Two-electron density-matrix bounds for KrN⁺ at 2.7 Å, (10e, 7o)

The bond is stretched from 1.87 to 2.7 Å. H is the Coulomb Hamiltonian of 10 electrons in the 7 natural orbitals of a ¹A₁ CASSCF/def2-SVP solution, with 16 inner orbitals (9 a₁, 1 a₂, 3 b₁, 3 b₂) kept full. This finite model is defined by its integrals in double precision, and its lower bounds say nothing about the continuum.

Orbitals (C2v labels; main atomic weights):
1 (b₁), 2 (b₂): Kr 4pπ
3 (a₁): N 2sσ
4 (a₁): σ; Kr 4p 72%, N 2p 20%
5 (b₁), 6 (b₂): N 2pπ
7 (a₁): σ*; N 2p 76%, Kr 4p 21%

The determinant Φ with occupations |2222200⟩ lies at −2805.3882 hartree. E is H's lowest singlet eigenvalue, in millihartree (mEh) from there, and −E will be called the correlation energy. How closely does each positivity condition bound E, and what does it forbid?

Energy bounds are rounded outwards (lower ones down, upper ones up). The gaps and percentages that follow come from the printed numbers, and are rounded down where marked ≥.

⟨H⟩ is linear in the one- and two-electron density matrices (the moments), so its minimum under conditions that every state obeys is a lower bound, here certified in interval arithmetic. The minimizing moments are called the optimum. With annihilators a, occupations n = a†a and their total N, ⟨B†B⟩ ≥ 0 for any linear combination B of monomials aa (D), a†a† (Q) or a†a (G). For aaa (T1) or a†aa (T2), the three-electron terms cancel in ⟨B†B + BB†⟩ ≥ 0. The moments are spin-invariant, and obey the sum rules ⟨X(N − 10)⟩ = ⟨XS_z⟩ = 0 for X = 1 or a†a. So the 10 electrons form 15 singlet and 30 triplet pairs, and the 4 holes 3 and 3. The 209 distinct moments fill blocks of these sizes.
operators | A₁ | A₂ | B₁ | B₂
D, Q, spin 0 | 12 | 4 | 6 | 6
D, Q, spin 1 | 5 | 4 | 6 | 6
G, spin 0 | 17 | 8 | 12 | 12
G, spin 1 | 17 | 8 | 12 | 12
T1, spin 1/2 | 32 | 24 | 28 | 28
T1, spin 3/2 | 7 | 12 | 8 | 8
T2, spin 1/2 | 99 | 72 | 86 | 86
T2, spin 3/2 | 39 | 36 | 36 | 36

Full CI (60 ¹A₁ functions) gives a state Ψ with the leading weights |2222200⟩ 0.473, |2222020⟩ 0.473, |2220202⟩ 0.022, |2220022⟩ 0.022, |2202202⟩ 0.0027, |2202022⟩ 0.0027 and occupations 1.998, 1.998, 1.989, 1.907, 1.002, 1.002, 0.104. With such a weight, Φ may lie well above the Hartree–Fock determinant, which would make relative gaps look smaller. Another singlet has practically the same energy, so an optimum may resemble a mixture of states more than Ψ. Ψ proves E ≤ −77.3608 and is numerically exact, so a lower bound's gap to that is its own slack. Among cheaper upper bounds, CISD (22 functions) gives −64.0 and CISDT (42 functions) gives −66.1.

In the ladder, Pauli caps each spin orbital at one electron. An eigenvalue is the least value of a condition's mean square over B with coefficients of norm 1, and the last column has those below −10⁻⁵ of the next two conditions, at each optimum.
conditions | E ≥ | gap | gap over −E | seconds | eigenvalues
D | −8522 | 8444.6392 | 10916% | 0.02 | Q −4.0, G −14
D+Pauli | −7316 | 7238.6392 | 9357% | 0.02 | Q −1.0, G −8.0
DQ | −108.3 | 30.9392 | 40% | 0.03 | G −0.49, T1 −0.23
DG | −201.9 | 124.5392 | 161% | 0.04 | Q −0.29, T1 −0.27
DQG | −77.793 | 0.4322 | 0.56% | 0.06 | T1 −0.0035, T2 −0.0071
DQG+T1 | −77.625 | 0.2642 | 0.34% | 0.1 | T2 −0.0035
DQG+T2 | −77.3627 | 0.0019 | 0.0025% | 0.5 | –
DQG+T1+T2 | −77.3627 | 0.0019 | 0.0025% | 0.6 | –

D alone lets orbital 3 [N 2sσ] hold 4.24 electrons, and Pauli closes 14% of the D gap.

The D+Pauli optimum violates Q, for example on orbitals 3 [N 2sσ] and 5 [N 2pπ]. For B = a†₃↑a†₅↑, B†B = (1−n₃↑)(1−n₅↑) = 1 − n₃↑ − n₅↑ + n₃↑n₅↑ has the mean 0.003 in Ψ, but −0.647 in that optimum. In all, Q closes 99.6% of the D+Pauli gap. Imposing this inequality alone gives E ≥ −7189, or 1.8% of the gain from Q. All of Q on these 2 orbitals gives E ≥ −7154, or 2.2% of that gain.

The DQ optimum violates G, for example on orbitals 1, 2 [Kr 4pπ] and 5, 6 [N 2pπ]. Take B₁ = a†₁↑a₆↓ and B₂ = a†₂↑a₅↓.
rounded mean of | Ψ | DQ
B₁†B₁ = (1−n₁↑)n₆↓ = n₆↓ − n₁↑n₆↓ | 0.001 | −0.015
B₂†B₂ = (1−n₂↑)n₅↓ = n₅↓ − n₂↑n₅↓ | 0.001 | −0.015
B₁†B₂ = a†₆↓a₁↑a†₂↑a₅↓ = −a†₂↑a†₆↓a₅↓a₁↑ | −0.001 | −0.110
The last column's −0.015 for B₁ is already impossible, and the cross term makes it worse. For B = B₁ + B₂, ⟨B†B⟩ = −0.015 − 0.015 − 2×0.110 = −0.250, against 0.000 in Ψ. In all, G closes 99% of the DQ gap. Imposing this 2×2 block alone gives E ≥ −108.0, or 1.0% of the gain from G. All of G on these 4 orbitals gives E ≥ −98.3, or 33% of that gain.

The DG optimum violates Q, for example on orbitals 5, 6 [N 2pπ]. Take B₁ = a†₅↑a†₅↓ and B₂ = a†₆↑a†₆↓.
rounded mean of | Ψ | DG
B₁†B₁ = (1−n₅↑)(1−n₅↓) = 1 − n₅↑ − n₅↓ + n₅↑n₅↓ | 0.498 | 0.003
B₂†B₂ = (1−n₆↑)(1−n₆↓) = 1 − n₆↑ − n₆↓ + n₆↑n₆↓ | 0.498 | 0.003
B₁†B₂ = a₅↓a₅↑a†₆↑a†₆↓ = a†₆↑a†₆↓a₅↓a₅↑ | −0.498 | −0.197
In the last column the cross term's size exceeds the Cauchy–Schwarz limit √(0.003×0.003) = 0.003. For B = B₁ + B₂, ⟨B†B⟩ = 0.003 + 0.003 − 2×0.197 = −0.388, against 0.000 in Ψ. In all, Q closes 99.7% of the DG gap. Imposing this 2×2 block alone gives E ≥ −199.7, or 1.8% of the gain from Q. All of Q on these 2 orbitals gives E ≥ −199.7, or 1.8% of that gain.

The DQG optimum violates T1, for example on orbitals 3 [N 2sσ], 4 [σ] and 7 [σ*]. Take B₁ = a₇↑a₃↓a₃↑ and B₂ = a₇↑a₄↓a₄↑ (braces are anticommutators).
rounded mean of | Ψ | DQG
{B₁†, B₁} = n₃↑n₃↓n₇↑ + (1−n₃↑)(1−n₃↓)(1−n₇↑) = 1 − n₃↑ − n₃↓ − n₇↑ + n₃↑n₃↓ + n₃↑n₇↑ + n₃↓n₇↑ | 0.0464 | 0.0470
{B₂†, B₂} = n₄↑n₄↓n₇↑ + (1−n₄↑)(1−n₄↓)(1−n₇↑) | 0.0057 | 0.0038
{B₁†, B₂} = [n₇↑ + (1−n₇↑)]a†₃↑a†₃↓a₄↓a₄↑ = a†₃↑a†₃↓a₄↓a₄↑ | 0.0154 | 0.0157
In the last column the cross term's size exceeds the Cauchy–Schwarz limit √(0.0470×0.0038) = 0.0134. For B = B₁ − 3B₂, ⟨B†B + BB†⟩ = 0.0470 + 9×0.0038 − 6×0.0157 = −0.0130, against 0.0053 in Ψ. In all, T1 closes 39% of the DQG gap. Imposing this 2×2 block alone gives E ≥ −77.767, or 15% of the gain from T1. All of T1 on these 3 orbitals gives E ≥ −77.759, or 20% of that gain.

The DQG optimum violates T2, for example on orbitals 5, 6 [N 2pπ] and 7 [σ*]. Take B₁ = a†₅↓a₇↑a₆↑, B₂ = a†₆↓a₇↑a₅↑ and B₃ = a†₇↓a₆↑a₅↑.
rounded mean of | Ψ | DQG
{B₁†, B₁} = (1−n₅↓)n₆↑n₇↑ + n₅↓(1−n₆↑)(1−n₇↑) = n₅↓ − n₅↓n₆↑ − n₅↓n₇↑ + n₆↑n₇↑ | 0.4990 | 0.2497
{B₂†, B₂} = n₅↑(1−n₆↓)n₇↑ + (1−n₅↑)n₆↓(1−n₇↑) | 0.4990 | 0.2497
{B₃†, B₃} = n₅↑n₆↑(1−n₇↓) + (1−n₅↑)(1−n₆↑)n₇↓ | 0.0008 | 0.0019
{B₁†, B₂} = −[n₇↑ + (1−n₇↑)]a†₆↑a†₆↓a₅↓a₅↑ = −a†₆↑a†₆↓a₅↓a₅↑ | 0.4980 | 0.2474
{B₁†, B₃} = [n₆↑ + (1−n₆↑)]a†₇↑a†₇↓a₅↓a₅↑ = a†₇↑a†₇↓a₅↓a₅↑ | 0.0000 | −0.0029
{B₂†, B₃} = −[n₅↑ + (1−n₅↑)]a†₇↑a†₇↓a₆↓a₆↑ = −a†₇↑a†₇↓a₆↓a₆↑ | 0.0000 | 0.0029
For B = B₁ − B₂ + B₃, the last column gives ⟨B†B + BB†⟩ = 0.2497 + 0.2497 + 0.0019 − 2×0.2474 − 2×0.0029 − 2×0.0029 = −0.0051, against 0.0028 in Ψ. In all, T2 closes 99.6% of the DQG gap. Imposing this 3×3 block alone gives E ≥ −77.747, or 11% of the gain from T2. All of T2 on these 3 orbitals gives E ≥ −77.747, or 11% of that gain.

The DQG+T1 optimum violates T2, for example on orbitals 1 [Kr 4pπ], 3 [N 2sσ], 4 [σ] and 5 [N 2pπ]. Take B₁ = a†₁↑a₄↑a₃↑ and B₂ = a†₃↓a₅↓a₃↑.
rounded mean of | Ψ | DQG+T1
{B₁†, B₁} = (1−n₁↑)n₃↑n₄↑ + n₁↑(1−n₃↑)(1−n₄↑) = n₁↑ − n₁↑n₃↑ − n₁↑n₄↑ + n₃↑n₄↑ | 0.0004 | 0.0009
{B₂†, B₂} = n₃↑(1−n₃↓)n₅↓ + (1−n₃↑)n₃↓(1−n₅↓) | 0.0001 | −0.0001
{B₁†, B₂} = −[n₃↑ + (1−n₃↑)]a†₃↓a†₄↑a₅↓a₁↑ = −a†₃↓a†₄↑a₅↓a₁↑ | 0.0000 | 0.0006
The last column's −0.0001 for B₂ is already impossible, and the cross term makes it worse. For B = B₁ − 2B₂, ⟨B†B + BB†⟩ = 0.0009 − 4×0.0001 − 4×0.0006 = −0.0019, against 0.0008 in Ψ. In all, T2 closes 99.3% of the DQG+T1 gap. Imposing this 2×2 block alone gains next to nothing. All of T2 on these 4 orbitals gives E ≥ −77.604, or 8.0% of the gain from T2.

The optima's moments, here and above, are uncertified. In this selection, n with no arrow counts both spins.
rounded mean of | Ψ | DQG+T1+T2 | DQG+T1 | DQG | DQ
n₁, n₂ | 1.998 | 1.998 | 1.996 | 1.996 | 1.693
n₃ | 1.989 | 1.989 | 1.988 | 1.988 | 1.979
n₄ | 1.907 | 1.907 | 1.907 | 1.906 | 1.884
n₅, n₆ | 1.002 | 1.002 | 1.004 | 1.004 | 1.068
n₇ | 0.104 | 0.104 | 0.106 | 0.106 | 0.616
a†₆↑a†₆↓a₅↓a₅↑ | −0.498 | −0.249 | −0.248 | −0.247 | −0.104
a†₇↑a†₇↓a₄↓a₄↑ | −0.204 | −0.204 | −0.202 | −0.202 | −0.128
a†₇↑a†₇↓a₃↓a₃↑ | −0.072 | −0.072 | −0.074 | −0.074 | −0.076

So −77.3627 ≤ E ≤ −77.3608. CISD provably holds at least 64.0/77.793 ≥ 82.2% of the correlation energy by DQG, and 64.0/77.3627 ≥ 82.7% by DQG+T1+T2.